Bounds on the angular correlation of Fe²⁴⁺ in its 2¹P state

Fe²⁴⁺ has H = −½∇₁² − ½∇₂² − 26/r₁ − 26/r₂ + 1/r₁₂, in atomic units, in the continuum, with a fixed nucleus. ψ is its lowest ¹P state of odd parity, 2¹P. Enclose ⟨cos θ₁₂⟩ and ⟨r₁·r₂⟩, where θ₁₂ is the angle between the two position vectors, using Hylleraas trial functions φ: exponentials times polynomials in r₁, r₂ and r₁₂, integrated in interval arithmetic. Bounds are rounded outwards. Widths are taken from the printed bounds; other table entries, intermediate steps and diagnostics use unrounded values.

Temple's L and the floor β are rounded down. The table's values of τ and the margins after “within” are rounded up.

Dropping the repulsion lowers every level, so the second ¹P level of Fe²⁴⁺ is above the bare 1s3p energy, β = −338(1 + 1/9) = −3380/9 ≈ −375.56. The 286-term function has the energy U = −415.89942429 and variance 0.00104, so Temple gives L = U − 0.00104/40.34 ≈ −415.8994501.

φ = z₂ exp(−26r₁ − 12.5r₂) + (1 ↔ 2) has E ≈ −415.888971, so by Eckart its angle to the 2¹P state has tan θ ≤ τ = √((E − L)/(β − E)) = √(0.010480/40.333) ≈ 0.01612. Expanding ⟨ψ|A|φ⟩ about either state shows that their means differ by at most τ(Δ + Δ_ψ), with Δ and Δ_ψ the standard deviations of A in φ and ψ. The gap limits Δ_ψ: Aψ holds the excitation energy ½⟨|∇A|²⟩, so Δ_ψ² ≤ ⟨|∇A|²⟩/(2(β − U)).

For A = cos θ₁₂, φ's direct term is 0 and its exchange term 0.07112, so the mean is a ≈ 0.07112, with Δ = 0.5730. As |A| ≤ 1, Δ_ψ ≤ 1, and ⟨A⟩ is within 0.01612×(0.5730 + 1) ≈ 0.0254 of a.

For A = r₁·r₂, φ's direct term is 0 and its exchange term 0.0007676, so the mean is a ≈ 0.0007676, with Δ = 0.008391. Here |∇A|² = r₁² + r₂², whose mean the largest function bounds in the same way by 0.05280. So Δ_ψ² ≤ 0.05280/80.69, and ⟨A⟩ is within 0.01612×(0.008391 + 0.02558) ≈ 0.000548 of a.

Each row takes the same L, and all terms up to a total degree, with the exponents (26, 12.5) from degree 1 and (28.5, 15.5) from degree 6. The coefficients minimize E, but at degree 1 they are then rounded to two digits:
degree | terms | seconds | E − L | τ | ⟨cos θ₁₂⟩ in φ | in ψ | ⟨r₁·r₂⟩ in φ | in ψ
0 | 1 | 0.74 (mostly shared set-up) | 0.0105 | 0.0162 | 0.07112 | [0.0457, 0.0965] | 0.0007676 | [0.00022, 0.00132]
1 | 4 | 0.13 | 0.00461 | 0.0107 | 0.06744 | [0.0506, 0.0843] | 0.0007132 | [0.00034, 0.00108]
2 | 10 | 0.20 | 0.00122 | 0.00549 | 0.06789 | [0.0592, 0.0766] | 0.0007268 | [0.000540, 0.000914]
3 | 20 | 0.28 | 0.000321 | 0.00283 | 0.06803 | [0.0635, 0.0725] | 0.0007280 | [0.000632, 0.000824]
4 | 35 | 0.53 | 0.000106 | 0.00162 | 0.068052 | [0.0655, 0.0706] | 0.00072788 | [0.000672, 0.000783]
6 | 84 | 2.9 | 2.72×10⁻⁵ | 0.000822 | 0.068060 | [0.0667, 0.0694] | 0.00072786 | [0.000699, 0.000756]
8 | 165 | 7.5 | 2.60×10⁻⁵ | 0.000803 | 0.068060 | [0.0667, 0.0694] | 0.00072786 | [0.000700, 0.000756]
10 | 286 | 23 | 2.58×10⁻⁵ | 0.000800 | 0.068060 | [0.0668, 0.0694] | 0.00072786 | [0.000700, 0.000756]

The last intervals are 3.8% and 7.7% of their middles wide. From degree 6 on, most of E − L is Temple's own gap U − L, so that only a better L would help much. The largest function's spreads are 0.573 and 0.00840, against the bounds on Δ_ψ of 1.00 and 0.0256. ⟨cos θ₁₂⟩ is positive, as degree 0 is the first to prove. ⟨r₁·r₂⟩ is positive, as degree 0 is the first to prove. So the electrons favour the same side of the nucleus, as the one-term function's exchange term already has it.